The Neumann gap of a polyomino of 26 squares

· · · · A B C ·
· · D E F G H ·
· I J K L M N ·
· · O · P Q · ·
R S T · · U V W
X · Y Z · · · ·

With ∂ψ/∂n = 0 on the boundary of these 26 unit squares, the continuum −∇² has λ₁ = 0. Bound λ₂. Does the Payne–Weinberger bound for convex regions survive?

Bounds are rounded outwards (lower ones down, upper ones up). Widths and ratios come from the printed bounds.

Let m be the mean of ψ on a square. Over adjacent pairs, Σ(m − m′)² ≤ ∫|∇ψ|², and the variance within the squares is at most ∫|∇ψ|²/π². Adding the variances between and within them gives 1/λ₂ ≤ 1/a + 1/π², where a is the gap of the squares' graph Laplacian.

Dropping BG, CH, DJ, FL, GM, HN and PQ leaves a tree. Join every pair of squares by its path. By Cauchy–Schwarz, 26/a is at most the largest total length of the paths through one link.

link | smaller side | sizes | each side's summed distances to it | total length
JK | IJORSTXYZ | 9, 17 | 23, 50 | 9×17 + 17×23 + 9×50 = 994
KL | LMNPQUVW | 8, 18 | 18, 56 | 8×18 + 18×18 + 8×56 = 916
EK | ABCDEFGH | 8, 18 | 16, 58 | 8×18 + 18×16 + 8×58 = 896
JO | ORSTXYZ | 7, 19 | 15, 68 | 7×19 + 19×15 + 7×68 = 894
OT | RSTXYZ | 6, 20 | 9, 87 | 6×20 + 20×9 + 6×87 = 822
LM | MNQUVW | 6, 20 | 11, 75 | 6×20 + 20×11 + 6×75 = 790
EF | ABCFGH | 6, 20 | 9, 77 | 6×20 + 20×9 + 6×77 = 762
MQ | QUVW | 4, 22 | 6, 96 | 4×22 + 22×6 + 4×96 = 604
QU | UVW | 3, 23 | 3, 118 | 3×23 + 23×3 + 3×118 = 492
ST | RSX | 3, 23 | 3, 110 | 3×23 + 23×3 + 3×110 = 468
AF | ABC | 3, 23 | 3, 100 | 3×23 + 23×3 + 3×100 = 438
UV | VW | 2, 24 | 1, 141 | 2×24 + 24×1 + 2×141 = 354
RS | RX | 2, 24 | 1, 133 | 2×24 + 24×1 + 2×133 = 338
AB | BC | 2, 24 | 1, 123 | 2×24 + 24×1 + 2×123 = 318
TY | YZ | 2, 24 | 1, 113 | 2×24 + 24×1 + 2×113 = 298
FG | GH | 2, 24 | 1, 103 | 2×24 + 24×1 + 2×103 = 278
VW | W | 1, 25 | 0, 165 | 25 + 165 = 190
RX | X | 1, 25 | 0, 157 | 25 + 157 = 182
BC | C | 1, 25 | 0, 147 | 25 + 147 = 172
YZ | Z | 1, 25 | 0, 137 | 25 + 137 = 162
GH | H | 1, 25 | 0, 127 | 25 + 127 = 152
MN | N | 1, 25 | 0, 105 | 25 + 105 = 130
DE | D | 1, 25 | 0, 91 | 25 + 91 = 116
LP | P | 1, 25 | 0, 91 | 25 + 91 = 116
IJ | I | 1, 25 | 0, 89 | 25 + 89 = 114

So a ≥ 13/497 and λ₂ ≥ 0.0260. The full Laplacian has the diagonal (2, 3, 2, 2, 3, 4, 4, 3, 1, 4, 3, 4, 4, 2, 2, 2, 3, 2, 2, 3, 2, 2, 1, 1, 2, 1). With 0.0558 taken off it, the pivots are 1.94, 2.43, 1.53, 1.94, 2.43, 2.88, 2.86, 1.67, 0.944, 2.24, 1.76, 2.61, 2.80, 0.634, 1.15, 1.21, 0.245, 1.94, 1.43, −0.102, 54.4, 1.93, 0.425, 0.167, 1.06, 6.9×10⁻⁵. Only T's is negative, so a > 0.0558 and λ₂ ≥ 0.0554. From above, try a bilinear ψ with these corner values:

  ·   ·   ·   ·  −8  −8  −9 −10   ·
  ·   ·   0  −2  −6  −8  −9 −10   ·
  ·   4   2  −1  −5  −8 −10 −10   ·
  ·   4   6   4  −6  −9 −10 −10   ·
 23  22  16  14  −9 −10 −12 −14 −15
 24  22  20  20  21 −12 −13 −14 −15
 24  24  21  21  21   ·   ·   ·   ·

Summed from A to Z, ∫|∇ψ|² = (16 + 6 + 6 + 52 + 102 + 40 + 16 + 4 + 40 + 160 + 354 + 60 + 16 + 0 + 624 + 52 + 28 + 16 + 136 + 160 + 28 + 16 + 6 + 16 + 6 + 4)/6 = 982/3, ∫ψ² = (2032 + 2604 + 3252 + 28 + 492 + 1660 + 2764 + 3424 + 592 + 352 + 312 + 1794 + 3088 + 3600 + 3912 + 2626 + 3796 + 18640 + 14464 + 11104 + 4984 + 6328 + 7572 + 19888 + 15132 + 15502)/36 = 74971/18 and ∫ψ = 3/4. Without its mean, ψ gives λ₂ ≤ 0.0786. On triangles of diameter h, Crouzeix–Raviart elements with Liu's correction, and conforming linear ones, give these lower and upper bounds:

h | edges | lower | upper | width/upper | time
1 | 176 | 0.0609 | 0.0790 | 23% | 10 ms
1/2 | 664 | 0.0654 | 0.0726 | 9.9% | 30 ms
1/4 | 2576 | 0.0673 | 0.0703 | 4.3% | 50 ms
1/8 | 10144 | 0.0682 | 0.0694 | 1.7% | 0.4 s (also bounding λ₃ to λ₆)

The farthest corners are 7 apart across and 6 in height. For a convex region, Payne and Weinberger would give λ₂ ≥ π²/85 = 0.116. Here that is false: it is 1.67 times the upper bound 0.0694, and the bilinear trial state already refutes it.